Twelve strictly correlated electrons in a dome-shaped dot

In the continuous plane, twelve electrons have a density ρ ∝ (1 − r²/4)³ for r < 2. Pairs at distance d repel with w = 1/√(d² + 0.25). V is the least mean repulsion of any plan, a joint distribution of the 12 positions with density ρ.

Bounds on V are rounded outwards (lower ones down, upper ones up), and percentages come from the printed numbers.

A first bound uses only ∫r²ρ = 12·0.8 = 9.6. As Σ_{i<j} d² = 12Σ|r_i|² − |Σr_i|², the mean d² of the 66 pairs is at most (2/11)·9.6 ≈ 1.745, and since w is falling and convex in d², V is at least 66 times w at that d²: V ≥ 46.7.

Upper bounds. The mean number N(r) within r is 1, 2, … at r = 0.293, 0.422, 0.527, 0.621, 0.710, 0.798, 0.887, 0.980, 1.08, 1.20, 1.36. Cut ρ into 2400 thin annuli of equal weight, deal them into 200 equally likely configurations, optimize each one's angles and rotate it at random. Placing electrons at N(r) = t, 1 + t, 2 + t, … for 0 < t < 1 gives V ≤ 55.8227, the zigzag t, 2 − t, 2 + t, 4 − t, 4 + t, … gives 55.7695, and annealing the deal gives 55.7622 (7 s).

Lower bounds. Suppose w ≥ g = u(r) + u(r′) + Σ_{l≤L} K_l(r, r′) cos lθ at all radii and mutual angles θ, where each kernel K_l is positive semidefinite. Summed over all pairs and self-pairs, its term is a sum of squared multipole moments, which average at least those of ρ (zero for l > 0). So V ≥ 11∫ρu + ½∬ρρK₀ − ½Σ∫ρK_l(r, r). A semidefinite program finds g in 20 radial splines, and interval arithmetic checks it everywhere, lowering it slightly where needed. Gaps to the best plan are relative to its repulsion:
L | unknowns | V ≥ | gap | time | g at r = r′ = 0.8
0 | 210 | 42.1011 | 24% | 4 s | 0.597
1 | 420 | 51.7565 | 7.2% | 6 s | 0.806 + 0.297 cos θ
2 | 630 | 54.5405 | 2.2% | 5 s | 0.900 + 0.414 cos θ + 0.111 cos 2θ
3 | 840 | 55.4166 | 0.62% | 5 s | 0.945 + 0.475 cos θ + 0.157 cos 2θ + 0.045 cos 3θ
4 | 1050 | 55.6758 | 0.15% | 7 s | 0.968 + 0.508 cos θ + 0.183 cos 2θ + 0.065 cos 3θ + 0.018 cos 4θ
6 | 1470 | 55.7444 | 0.032% | 12 s | 0.983 + 0.531 cos θ + 0.203 cos 2θ + 0.080 cos 3θ + 0.030 cos 4θ + 0.009 cos 5θ + 0.002 cos 6θ
8 | 1890 | 55.7447 | 0.031% | 15 s | 0.983 + 0.531 cos θ + 0.203 cos 2θ + 0.080 cos 3θ + 0.030 cos 4θ + 0.009 cos 5θ + 0.002 cos 6θ
Terms of g under 0.0005 in size are left out.

So 55.7447 ≤ V ≤ 55.7622. What follows is uncertified.

The bound's derivative approximates the Kantorovich potential v = δV/δρ; a trap −v would balance the repulsion. The last three columns are averages over the best plan, for an electron at r and for the count within r:
r | N(r) | ρ | v − v(1.6) | outward force | distance to nearest neighbour | count's variance
0.13 | 0.20 | 3.8 | 5.74 | 1.0 | 0.52 | 0.16
0.23 | 0.62 | 3.7 | 5.60 | 1.8 | 0.56 | 0.24
0.4 | 1.81 | 3.4 | 5.20 | 3.0 | 0.53 | 0.18
0.53 | 3.03 | 3.1 | 4.77 | 3.7 | 0.56 | 0.12
0.64 | 4.21 | 2.8 | 4.33 | 4.3 | 0.58 | 0.18
0.75 | 5.45 | 2.4 | 3.83 | 4.8 | 0.57 | 0.59
0.85 | 6.59 | 2.1 | 3.34 | 5.0 | 0.59 | 0.73
0.96 | 7.79 | 1.7 | 2.79 | 5.0 | 0.61 | 0.26
1.1 | 9.16 | 1.3 | 2.09 | 4.9 | 0.72 | 0.44
1.2 | 9.99 | 1.0 | 1.61 | 4.6 | 0.76 | 0.31
1.5 | 11.56 | 0.32 | 0.357 | 3.7 | 0.95 | 0.25
1.6 | 11.80 | 0.18 | 0 | 3.4 | 1.0 | 0.16

How closely the rounded series for g follow w at r = r′ = 0.8 (rounded and not yet lowered, they can slightly exceed it):
θ | w | L = 1 | L = 2 | L = 4 | L = 8
15° | 1.845 | 1.093 | 1.396 | 1.672 | 1.746
30° | 1.540 | 1.063 | 1.314 | 1.490 | 1.520
45° | 1.265 | 1.016 | 1.193 | 1.263 | 1.266
60° | 1.060 | 0.955 | 1.052 | 1.057 | 1.059
75° | 0.913 | 0.883 | 0.911 | 0.904 | 0.912
90° | 0.808 | 0.806 | 0.789 | 0.803 | 0.808
105° | 0.733 | 0.729 | 0.697 | 0.733 | 0.733
120° | 0.679 | 0.658 | 0.638 | 0.679 | 0.679
150° | 0.616 | 0.549 | 0.597 | 0.611 | 0.615
180° | 0.597 | 0.509 | 0.597 | 0.596 | 0.598

Each program's dual is a relaxed pair distribution. In any plan 12 + 2⟨Σ_{i<j} cos lθ⟩ is a mean square, but these distributions need to keep it nonnegative only for l ≤ L:
l | L = 1 | L = 2 | L = 4 | L = 8 | plan
1 | 0.4 | 0.1 | 0.2 | 0.3 | 0.3
2 | −115 | 1.9 | 0.4 | 0.4 | 0.4
3 | 45 | −106 | 3.0 | 0.5 | 0.5
4 | 125 | 54 | 6 | 10 | 10
5 | −37 | 25 | −57 | 2.7 | 1.8
6 | −82 | 100 | 74 | 1.4 | 0.9

Some of the plan's configurations, as radii and angles from the outermost, with their repulsion before rounding:
1.4 at 0°, 1.2 at 77°, 1.2 at 148°, 1.1 at 256°, 0.94 at 206°, 0.87 at 303°, 0.68 at 41°, 0.63 at 108°, 0.57 at 345°, 0.51 at 170°, 0.43 at 254°, 0.093 at 57°: repulsion 55.8
1.4 at 0°, 1.2 at 149°, 1.2 at 78°, 1.0 at 252°, 0.96 at 204°, 0.94 at 301°, 0.70 at 38°, 0.64 at 111°, 0.59 at 341°, 0.47 at 173°, 0.38 at 260°, 0.16 at 57°: repulsion 55.9
1.6 at 0°, 1.2 at 154°, 1.1 at 81°, 0.99 at 254°, 0.93 at 207°, 0.92 at 303°, 0.74 at 39°, 0.66 at 117°, 0.61 at 345°, 0.44 at 177°, 0.36 at 266°, 0.21 at 61°: repulsion 55.8
1.4 at 0°, 1.4 at 168°, 1.1 at 85°, 1.1 at 264°, 0.84 at 218°, 0.84 at 309°, 0.75 at 43°, 0.74 at 126°, 0.53 at 352°, 0.49 at 177°, 0.34 at 265°, 0.24 at 81°: repulsion 55.8
1.6 at 0°, 1.4 at 176°, 1.1 at 89°, 1.0 at 267°, 0.82 at 312°, 0.81 at 223°, 0.79 at 45°, 0.77 at 132°, 0.57 at 358°, 0.47 at 179°, 0.30 at 273°, 0.28 at 83°: repulsion 55.7